Counting the levels of FeH²⁶⁺ under −200/9 at R = 1.2

An electron in ℝ³ has H = −½Δ − 26/r_A − 1/r_B in atomic units, with A and B fixed 1.2 apart. How many states, not counting spin, lie below E = −200/9?

Intervals for energies are rounded outwards (lower ends down, upper ends up). The percentage comes from the printed numbers.

The united atom, of charge 27, has n < 81/20 there, or 1 + 4 + 9 + 16 = 30 states. The classical phase space holds 21.0. None of this is a proof.

With ξ = (r_A+r_B)/1.2, η = (r_B−r_A)/1.2 and axial angular momentum ±m, 2r_Ar_B(H + 200/9) splits into
X = −∂(ξ²−1)∂ + m²/(ξ²−1) + 16(ξ²−1) − 32.4ξ and Y = −∂(1−η²)∂ + m²/(1−η²) + 16(1−η²) − 30η.
Its positive prefactor keeps the number of negative directions, so each pair of eigenvalues with αᵢ + βⱼ < 0 is one level under −200/9, whose united-atom name has l = j+m and n = i+l+1. On Laguerre and Legendre series X and Y are diagonal plus squares. Dropping all squares gives αᵢ ≥ 8(2i+m+1) − m²/4 − 44.7525 and βⱼ ≥ l(l+1) − 30. Keeping the squares among the first N and L coefficients raises these floors, and setting the other coefficients to zero gives ceilings. That brackets the number of levels at each m:
N | L | m=0 | m=1 | m=2 | m≥3 | states | time
0 | 0 | 0–27 | 0–19 | 0–11 | 0–11 | 0–109 | 3 ms
2 | 3 | 3–21 | 3–12 | 1–7 | 0–2 | 11–63 | 20 ms
3 | 5 | 6–13 | 3–7 | 1–3 | 0–1 | 14–35 | 20 ms
4 | 7 | 6–10 | 3–5 | 1–2 | 0 | 14–24 | 10 ms
5 | 9 | 7 | 4 | 1 | 0 | 17 | 20 ms

Here are the eigenvalues, each certified to a unit in its last place, and the last β with which each α has a negative sum. All of them grow with m, so the first empty m ends the list.
m = 0: α = −28.2, −15.8, 0.9, 20.7, …; β = −19.6, −0.1, 16.1, 27.6, 33.4, …. −28.2 pairs up to 27.6 (1sσ to 4fσ); −15.8 pairs up to −0.1 (2sσ, 3pσ); 0.9 pairs up to −19.6 (3sσ).
m = 1: α = −23.37, −8.44, 9.98, …; β = −9.04, 8.97, 23.33, 33.12, …. −23.37 pairs up to 23.33 (2pπ to 4fπ); −8.44 pairs up to −9.04 (3pπ).
m = 2: α = −18.1, −1.1, …; β = 1.9, 18.4, …. −18.1 pairs up to 1.9 (3dδ).
m = 3: α = −12.6, …; β = 13.2, …. No sum is negative.
That makes exactly 7 + 2×(4 + 1) = 17 states.

Compared with the united atom, 4sσ, 4pσ, 4pπ, 4dσ, 4dπ, 4dδ, 4fδ and 4fφ have risen above −200/9. The last level in is 4fπ, in [−22.256, −22.255], and the first out is 4dσ, in [−22.024, −22.023]. Phase space was 24% too high.

At R = 0.6, X's last terms become 4(ξ²−1) − 16.2ξ, and Y's 4(1−η²) − 15η.
m = 0: α = −17.25, −11.29, −2.34, 9.28, …; β = −8.91, 2.41, 10.94, 16.54, 23.42, …. −17.25 pairs up to 16.54 (1sσ to 4fσ); −11.29 pairs up to 10.94 (2sσ to 4dσ); −2.34 pairs up to −8.91 (3sσ).
m = 1: α = −16.10, −7.85, 2.70, …; β = −2.46, 7.74, 15.63, 23.30, …. −16.10 pairs up to 15.63 (2pπ to 4fπ); −7.85 pairs up to 7.74 (3pπ, 4dπ).
m = 2: α = −14.43, −4.44, …; β = 4.52, 14.17, 22.95, …. −14.43 pairs up to 14.17 (3dδ, 4fδ).
m = 3: α = −12.46, −1.02, …; β = 12.38, 22.34, …. −12.46 pairs up to 12.38 (4fφ).
m = 4: α = −10.3, …; β = 21.5, …. No sum is negative.
That makes exactly 8 + 2×(5 + 2 + 1) = 24 states. From R = 1.2, the list gains 4fφ, 4fδ, 4dπ and 4dσ.

At R = 2.4, X's last terms become 64(ξ²−1) − 64.8ξ, and Y's 64(1−η²) − 60η.
m = 0: α = −52.2, −24.1, 8.2, 44.1, …; β = −41.5, −5.9, 26.0, 53.4, …. −52.2 pairs up to 26.0 (1sσ to 3dσ); −24.1 pairs up to −5.9 (2sσ, 3pσ); 8.2 pairs up to −41.5 (3sσ).
m = 1: α = −39.3, −9.0, 25.3, …; β = −22.8, 11.0, 40.9, …. −39.3 pairs up to 11.0 (2pπ, 3dπ); −9.0 pairs up to −22.8 (3pπ).
m = 2: α = −26.2, 6.2, …; β = −3.9, 28.1, …. −26.2 pairs up to −3.9 (3dδ).
m = 3: α = −13.0, …; β = 15.1, …. No sum is negative.
That makes exactly 6 + 2×(3 + 1) = 14 states. From R = 1.2, the list loses 4fπ and 4fσ.